Freezing one spin at a time: a lower bound for a 12-site piece of the triangular lattice in the attractive Hubbard model

The sites, with one orbital each, lie on a triangular grid:

 1   2
   3   4   5   6   7
         8   9  10
      11  12

The 20 nearest-neighbour bonds are 1–2–…–7, 8–9–10, 11–12, 1–3, 2–4, 4–8, 5–8, 5–9, 6–9, 6–10, 7–10, 8–11, 8–12 and 9–12. The Hamiltonian is H = −t Σ hᵢⱼ + U Σ nᵢ↑nᵢ↓, where hᵢⱼ = Σσ (c†ᵢσ cⱼσ + h.c.) hops along a bond. Here t = 1 and U = −4, so energies are in units of t.

We bound E₀, the lowest energy of this finite lattice model with 10 electrons, from below using only 12×12 matrices.

Bounds are rounded outwards (lower ones down, upper ones up), unless marked “about”. Gaps and percentages come from the printed numbers.

The one-electron levels are −3.762, −2.583, −2, −0.855, −0.068, 0.509, 1 (three times), 1.710, 1.851 and 2.198, so 10 free electrons close a shell below a gap of 0.577. Minimizing the one-body part and the interaction separately gives about −38.54. From above, the best determinant found gives −28.337 and a Lanczos vector of spin 0 over 627,264 determinants gives E₀ ≤ −29.909, a correlation energy of 1.572.

Every multiplet has a state with five electrons of each spin. Write H = H↑ + H↓, where H↑ has the up spins' one-body terms and half of the interaction. The down electrons don't move in H↑ (a Falicov–Kimball model), so its minimum is found by freezing them on five sites, lowering those by 2, and filling the lowest five levels. H↓ has the same minimum. There are 792 patterns, in 582 symmetry classes, and all were bounded in interval arithmetic in 0.02 s. These are the lowest eight and the highest two. A bond is cut if just one of its ends holds a frozen electron.

frozen on | equivalent patterns | bonds cut | moving electrons there | energy ≥
{1, 4, 7, 9, 11} | 1 | 15 | 3.70 | −15.5469
{1, 4, 7, 9, 12} | 1 | 14 | 3.64 | −15.3901
{1, 4, 5, 10, 12} | 1 | 14 | 3.69 | −15.3768
{1, 4, 5, 7, 12} | 1 | 13 | 3.61 | −15.3555
{2, 4, 7, 9, 11} | 2 | 14 | 3.63 | −15.3256
{1, 4, 9, 10, 11} | 1 | 14 | 3.66 | −15.3182
{1, 4, 5, 7, 11} | 1 | 12 | 3.55 | −15.2961
{1, 4, 6, 9, 11} | 1 | 15 | 3.68 | −15.2917
{1, 2, 3, 6, 9} | 1 | 9 | 3.58 | −14.0923
{1, 2, 3, 9, 10} | 1 | 8 | not unique | −14.0508

With {1, 4, 7, 9, 11} frozen, the filled levels are −4.647, −3.590, −3, −2.282 and −2.028, and the next is −0.156. No pattern cuts more than its 15 bonds. Before rounding, the filled levels add up to the table's first energy, so E₀ ≥ 2×(−15.5469) = −31.0938. That closes 86% of the distance from −38.54 to the upper bound and leaves 75% of the correlation energy.

Nothing yet makes the frozen and the moving electrons share one density, as the two spins do at Sᶻ = 0 in any multiplet. Adding Σ wᵢ(nᵢ↑ − nᵢ↓) to H↑ and subtracting it from H↓ leaves H unchanged, and keeps the halves mirror images. A moving electron now pays wᵢ and a frozen one −wᵢ. The table gives mean densities per spin and site for the pattern above, each rounded on its own, and tuned values of w, with w₁ = 0.

equivalent sites | frozen | moving | trial state | w
1 | 1 | 0.76 | 0.51 | 0
2, 3 | 0 | 0.18 | 0.29 | 0.39
4 | 1 | 0.73 | 0.59 | −0.12
5 | 0 | 0.18 | 0.41 | −0.08
6 | 0 | 0.19 | 0.30 | 0.13
7 | 1 | 0.77 | 0.62 | −0.35
8 | 0 | 0.22 | 0.31 | 0.17
9 | 1 | 0.66 | 0.49 | −0.2
10 | 0 | 0.17 | 0.30 | −0.03
11 | 1 | 0.77 | 0.51 | −0.15
12 | 0 | 0.18 | 0.39 | −0.12

lowest patterns now | bonds cut | filled levels' sum ≥ | Σw over the pattern | energy ≥
{2, 5, 10, 11, 12} | 13 | −15.1873 | 0.01 | −15.1973
{2, 6, 7, 8, 12} | 13 | −14.9765 | 0.22 | −15.1965
{1, 4, 5, 10, 12} | 14 | −15.5451 | −0.35 | −15.1951
{1, 2, 5, 8, 10} | 13 | −14.7451 | 0.45 | −15.1951
{2, 4, 7, 9, 11} | 14 | −15.6249 | −0.43 | −15.1949
{2, 5, 6, 9, 11} | 12 | −15.1041 | 0.09 | −15.1941

So E₀ ≥ 2×(−15.1973) = −30.3946, and the gap shrinks by 59%, to 31% of the correlation energy. For other U and electron numbers N the same steps give:

U | N | a lowest pattern at w = 0 | bonds cut | E₀ ≥ | with tuned w | E₀ ≤ (determinant)
0.5 | 10 | {2, 3, 6, 8, 10} | 14 | −17.732 | −17.523 | −17.459
2 | 10 | {2, 3, 6, 8, 10} | 14 | −15.616 | −15.132 | −14.253
4 | 10 | {2, 3, 5, 10, 12} | 14 | −13.490 | −13.087 | −10.669
8 | 10 | {2, 3, 5, 10, 12} | 14 | −11.112 | −10.771 | −7.514
16 | 10 | {1, 2, 7, 9, 11} | 12 | −9.200 | −8.803 | −5.389
−4 | 4 | {2, 9} | 8 | −15.687 | −15.343 | −14.391
−4 | 6 | {2, 6, 8} | 12 | −22.091 | −21.534 | −20.003
−4 | 8 | {2, 5, 10, 12} | 13 | −26.794 | −26.542 | −24.253
−4 | 12 | {1, 4, 5, 7, 9, 11} | 15 | −34.326 | −33.666 | −31.582
−4 | 14 | {1, 4, 5, 7, 10, 11, 12} | 14 | −37.451 | −36.766 | −35.008
−4 | 16 | {1, 2, 4, 5, 7, 10, 11, 12} | 13 | −39.901 | −39.540 | −37.867